Density-matrix bounds for BiH₂⁺ as its Bi–H bonds stretch, (6e, 6o)

The model geometry is C2v, with these bond lengths in Å: each Bi–H 1.79. Angle: H1–Bi–H2 89°. From there Bi–H1 and Bi–H2 are set to r = 1.5, 1.79, 2.1, 2.6, 3, 3.6 and 4.5 Å, the pieces moving rigidly. At each point H is the Coulomb Hamiltonian of 6 electrons in the 6 natural orbitals of a ¹A₁ CASSCF/def2-SVP (core potential on Bi) solution, with 9 inner orbitals (4 a₁, 1 a₂, 2 b₁, 2 b₂) kept full. This finite model is defined by its integrals in double precision, and its lower bounds say nothing about the continuum.

Orbitals at 1.79 Å (C2v labels; main atomic weights):
1 (a₁): σ(Bi–H); Bi 6s 70%, H 1s 23%
2 (b₂): σ(Bi–H); H 1s 52%, Bi 6p 46%
3 (a₁): σ(Bi–H); Bi 6p 56%, H 1s 24%
4 (b₂): σ*(Bi–H); Bi 6p 51%, H 1s 47%
5 (a₁): σ*(Bi–H); H 1s 50%, Bi 6p 38%
6 (b₁): Bi 6pπ

E(r) is H's lowest singlet eigenvalue, in millihartree (mEh) from −214.398 hartree. The correlation energy will mean its depth below the restricted Hartree–Fock solution of H that is reached from Φ, the closed-shell determinant of these orbitals with most weight in that state. How do the lower bounds hold up along this path, and do MP2 or coupled cluster fall below them?

Energy bounds are rounded outwards (lower ones down, upper ones up), and MP2, CCSD and CCSD(T) energies towards E. The bounds' gaps, and the percentages that follow, come from the printed numbers.

⟨H⟩ is linear in the one- and two-electron density matrices (the moments), so its minimum under conditions that every state obeys is a lower bound, here certified in interval arithmetic. The minimizing moments are called the optimum. With annihilators a, occupations n = a†a and their total N, ⟨B†B⟩ ≥ 0 for any linear combination B of monomials aa (D), a†a† (Q) or a†a (G). For aaa (T1) or a†aa (T2), the three-electron terms cancel in ⟨B†B + BB†⟩ ≥ 0. The moments are spin-invariant, and obey the sum rules ⟨X(N − 6)⟩ = ⟨XS_z⟩ = 0 for X = 1 or a†a.

Full CI gives the trial state Ψ (¹A₁), which is numerically exact, so the gaps below are the lower bounds' own slack.
r | natural occupations | weight of Φ | correlation energy | E ≤
1.5 Å | 1.99 1.97 1.96 0.04 0.03 0.02 | 0.96 | 42.6 | 13.844
1.79 Å | 1.98 1.95 1.95 0.05 0.04 0.03 | 0.94 | 53.1 | −53.812
2.1 Å | 1.98 1.91 1.91 0.09 0.08 0.03 | 0.90 | 70.3 | −30.239
2.6 Å | 1.98 1.76 1.75 0.25 0.24 0.02 | 0.76 | 116 | 41.521
3 Å | 1.98 1.55 1.54 0.46 0.45 0.02 | 0.59 | 170 | 79.364
3.6 Å | 1.98 1.25 1.24 0.76 0.75 0.02 | 0.35 | 255 | 99.692
4.5 Å | 1.98 1.07 1.07 0.93 0.93 0.02 | 0.22 | 328 | 104.168

Lower bounds, with each gap as a share of the correlation energy:
r | DQ | DQG | DQG+T1 | DQG+T1+T2
1.5 Å | −17.6 (74%) | 11.36 (5.8%) | 13.391 (1.1%) | 13.835 (0.021%)
1.79 Å | −87.2 (63%) | −56.30 (4.7%) | −54.255 (0.83%) | −53.825 (0.024%)
2.1 Å | −70.7 (58%) | −33.11 (4.1%) | −30.796 (0.79%) | −30.264 (0.036%)
2.6 Å | −25.1 (57%) | 37.61 (3.4%) | 40.590 (0.80%) | 41.430 (0.078%)
3 Å | −23.3 (60%) | 74.30 (3.0%) | 78.404 (0.56%) | 79.237 (0.075%)
3.6 Å | −48.3 (58%) | 96.64 (1.2%) | 99.381 (0.12%) | 99.631 (0.024%)
4.5 Å | −67.7 (52%) | 103.049 (0.34%) | 104.148 (0.0061%) | 104.161 (0.0021%)
mean seconds | 0.08 | 0.1 | 0.2 | 0.7

Next is the DQG optimum, uncertified. An eigenvalue is the least value of a condition's mean square over B with coefficients of norm 1 (– if above −10⁻⁵).
r | DQG gap | largest difference from Ψ's occupations | T1 eigenvalue | T2 eigenvalue | gap closed by T1
1.5 Å | 2.484 | 0.0044 | −0.0032 | −0.0044 | 82%
1.79 Å | 2.488 | 0.0045 | −0.0049 | −0.0067 | 82%
2.1 Å | 2.871 | 0.0056 | −0.0080 | −0.011 | 81%
2.6 Å | 3.911 | 0.015 | −0.022 | −0.032 | 76%
3 Å | 5.064 | 0.0051 | −0.037 | −0.060 | 81%
3.6 Å | 3.052 | 0.033 | −0.058 | −0.096 | 90%
4.5 Å | 1.119 | 0.017 | −0.070 | −0.11 | 98%

At 1.79 Å, Ψ has the leading weights |222000⟩ 0.942, |211110⟩ 0.015, |202200⟩ 0.0085 (digits are occupations of that point's natural orbitals, in order). The DQG optimum violates T1, for example on orbitals 2, 3 [σ(Bi–H)], 4 [σ*(Bi–H)] and 6 [Bi 6pπ]. Take B₁ = a₆↓a₆↑a₄↑, B₂ = a₄↑a₃↓a₃↑ and B₃ = a₄↑a₂↓a₂↑ (braces are anticommutators).
rounded mean of | Ψ | DQG
{B₁†, B₁} = n₄↑n₆↑n₆↓ + (1−n₄↑)(1−n₆↑)(1−n₆↓) = 1 − n₄↑ − n₆↑ − n₆↓ + n₄↑n₆↑ + n₄↑n₆↓ + n₆↑n₆↓ | 0.9614 | 0.9616
{B₂†, B₂} = n₃↑n₃↓n₄↑ + (1−n₃↑)(1−n₃↓)(1−n₄↑) | 0.0212 | 0.0214
{B₃†, B₃} = n₂↑n₂↓n₄↑ + (1−n₂↑)(1−n₂↓)(1−n₄↑) | 0.0094 | 0.0068
{B₁†, B₂} = [n₄↑ + (1−n₄↑)]a†₆↑a†₆↓a₃↓a₃↑ = a†₆↑a†₆↓a₃↓a₃↑ | −0.0853 | −0.0969
{B₁†, B₃} = [n₄↑ + (1−n₄↑)]a†₆↑a†₆↓a₂↓a₂↑ = a†₆↑a†₆↓a₂↓a₂↑ | −0.0049 | −0.0076
{B₂†, B₃} = [n₄↑ + (1−n₄↑)]a†₃↑a†₃↓a₂↓a₂↑ = a†₃↑a†₃↓a₂↓a₂↑ | 0.0101 | 0.0127
For B = B₁ + 7B₂ − 8B₃, the last column gives ⟨B†B + BB†⟩ = 0.9616 + 49×0.0214 + 64×0.0068 − 14×0.0969 + 16×0.0076 − 112×0.0127 = −0.2120, against 0.3548 in Ψ. Alone, this 3×3 block gives E ≥ −56.22, closing 3.2% of the gap.

That optimum also violates T2, for example on orbitals 2, 3 [σ(Bi–H)] and 4, 5 [σ*(Bi–H)]. Take B₁ = a†₅↓a₄↑a₃↑ and B₂ = a†₅↓a₅↑a₂↑.
rounded mean of | Ψ | DQG
{B₁†, B₁} = n₃↑n₄↑(1−n₅↓) + (1−n₃↑)(1−n₄↑)n₅↓ = n₅↓ + n₃↑n₄↑ − n₃↑n₅↓ − n₄↑n₅↓ | 0.0129 | 0.0120
{B₂†, B₂} = n₂↑n₅↑(1−n₅↓) + (1−n₂↑)(1−n₅↑)n₅↓ | 0.0091 | 0.0052
{B₁†, B₂} = [(1−n₅↓) + n₅↓]a†₃↑a†₄↑a₅↑a₂↑ = a†₃↑a†₄↑a₅↑a₂↑ | 0.0098 | 0.0096
In the last column the cross term's size exceeds the Cauchy–Schwarz limit √(0.0120×0.0052) = 0.0079. For B = B₁ − B₂, ⟨B†B + BB†⟩ = 0.0120 + 0.0052 − 2×0.0096 = −0.0020, against 0.0024 in Ψ. Alone, this 2×2 block gives E ≥ −56.22, closing 3.2% of the gap.

At 3 Å, where the DQG gap is largest in mEh, Ψ has the leading weights |222000⟩ 0.585, |211110⟩ 0.167, |220200⟩ 0.085. The DQG optimum violates T2, for example on orbitals 3 [σ(Bi–H)] and 4, 5 [σ*(Bi–H)]. Take B₁ = a†₄↓a₅↑a₃↓ and B₂ = a†₅↓a₄↑a₃↓.
rounded mean of | Ψ | DQG
{B₁†, B₁} = n₃↓(1−n₄↓)n₅↑ + (1−n₃↓)n₄↓(1−n₅↑) = n₄↓ − n₃↓n₄↓ + n₃↓n₅↑ − n₄↓n₅↑ | 0.174 | 0.190
{B₂†, B₂} = n₃↓n₄↑(1−n₅↓) + (1−n₃↓)(1−n₄↑)n₅↓ | 0.031 | 0.001
{B₁†, B₂} = −[n₃↓ + (1−n₃↓)]a†₅↑a†₅↓a₄↓a₄↑ = −a†₅↑a†₅↓a₄↓a₄↑ | −0.066 | −0.074
In the last column the cross term's size exceeds the Cauchy–Schwarz limit √(0.190×0.001) = 0.014. For B = B₁ + 2B₂, ⟨B†B + BB†⟩ = 0.190 + 4×0.001 − 4×0.074 = −0.102, against 0.034 in Ψ. Alone, this 2×2 block gives E ≥ 75.04, closing 15% of the gap.

That optimum also violates T1, for example on orbitals 2, 3 [σ(Bi–H)] and 4 [σ*(Bi–H)]. Take B₁ = a₄↑a₂↓a₂↑ and B₂ = a₄↑a₃↓a₃↑.
rounded mean of | Ψ | DQG
{B₁†, B₁} = n₂↑n₂↓n₄↑ + (1−n₂↑)(1−n₂↓)(1−n₄↑) = 1 − n₂↑ − n₂↓ − n₄↑ + n₂↑n₂↓ + n₂↑n₄↑ + n₂↓n₄↑ | 0.169 | 0.190
{B₂†, B₂} = n₃↑n₃↓n₄↑ + (1−n₃↑)(1−n₃↓)(1−n₄↑) | 0.026 | 0.003
{B₁†, B₂} = [n₄↑ + (1−n₄↑)]a†₂↑a†₂↓a₃↓a₃↑ = a†₂↑a†₂↓a₃↓a₃↑ | 0.066 | 0.075
In the last column the cross term's size exceeds the Cauchy–Schwarz limit √(0.190×0.003) = 0.024. For B = B₁ − 2B₂, ⟨B†B + BB†⟩ = 0.190 + 4×0.003 − 4×0.075 = −0.098, against 0.009 in Ψ. Alone, this 2×2 block gives E ≥ 74.85, closing 11% of the gap.

At 4.5 Å, Ψ has the leading weights |211110⟩ 0.246, |222000⟩ 0.222, |220200⟩ 0.183. The DQG optimum violates T2, for example on orbitals 2 [σ(Bi–H)] and 4, 5 [σ*(Bi–H)]. Take B₁ = a†₅↓a₄↑a₂↑ and B₂ = a†₄↓a₅↑a₂↑.
rounded mean of | Ψ | DQG
{B₁†, B₁} = n₂↑n₄↑(1−n₅↓) + (1−n₂↑)(1−n₄↑)n₅↓ = n₅↓ + n₂↑n₄↑ − n₂↑n₅↓ − n₄↑n₅↓ | 0.369 | 0.258
{B₂†, B₂} = n₂↑(1−n₄↓)n₅↑ + (1−n₂↑)n₄↓(1−n₅↑) | 0.000 | −0.005
{B₁†, B₂} = −[n₂↑ + (1−n₂↑)]a†₄↑a†₄↓a₅↓a₅↑ = −a†₄↑a†₄↓a₅↓a₅↑ | −0.003 | −0.117
The last column's −0.005 for B₂ is already impossible, and the cross term makes it worse. For B = B₁ + 2B₂, ⟨B†B + BB†⟩ = 0.258 − 4×0.005 − 4×0.117 = −0.230, against 0.357 in Ψ. Alone, this 2×2 block, the better of two tried, gives E ≥ 103.096, closing 4.2% of the gap.

MP2, CCSD (iterated from the CISD amplitudes) and CCSD(T) are floating-point values for the same H, on the restricted Hartree–Fock solution that Φ relaxes to. A value below a lower bound is marked with the first rung that shows it. Unmarked values lie above E.
r | HOMO–LUMO gap (hartree) | MP2 | CCSD | CCSD(T)
1.5 Å | 0.49 | 28.9 | 13.890 | 13.867
1.79 Å | 0.47 | −33.7 | −53.752 | −53.781
2.1 Å | 0.44 | −1.1 | −30.168 | −30.207
2.6 Å | 0.38 | 95.8 | 41.32 < DQG+T1+T2 | 41.25 < DQG+T1+T2
3 Å | 0.29 | 161.1 | 76.1 < DQG+T1 | 76.0 < DQG+T1
3.6 Å | 0.21 | 211.5 | 82.0 < DQG | 82.4 < DQG
4.5 Å | 0.10 | 143.4 | 37.9 < DQG | −448.4 < DQ
CCSD is below this H's exact energy at 2.6 Å, 3 Å, 3.6 Å and 4.5 Å, at 4.5 Å by at least 104.161 − 37.9 = 66.261 mEh (20% of the correlation energy). CCSD(T) is below this H's exact energy at 2.6 Å, 3 Å, 3.6 Å and 4.5 Å, at 4.5 Å by at least 104.161 − (−448.4) = 552.561 mEh (168% of the correlation energy).

One point's lower bound and another's upper bound enclose E(4.5 Å) − E(1.79 Å), which the trial energies put at 157.98.
conditions | at least | at most | width over that
DQG | 103.049 − (−53.812) = 156.861 | 104.168 − (−56.30) = 160.468 | 2.3%
DQG+T1 | 104.148 − (−53.812) = 157.96 | 104.168 − (−54.255) = 158.423 | 0.29%
DQG+T1+T2 | 104.161 − (−53.812) = 157.973 | 104.168 − (−53.825) = 157.993 | 0.013%
DQG proves that 1.79 Å is the lowest of these points in this orbital space, whereas DQ cannot rule out 2.1 Å or 4.5 Å.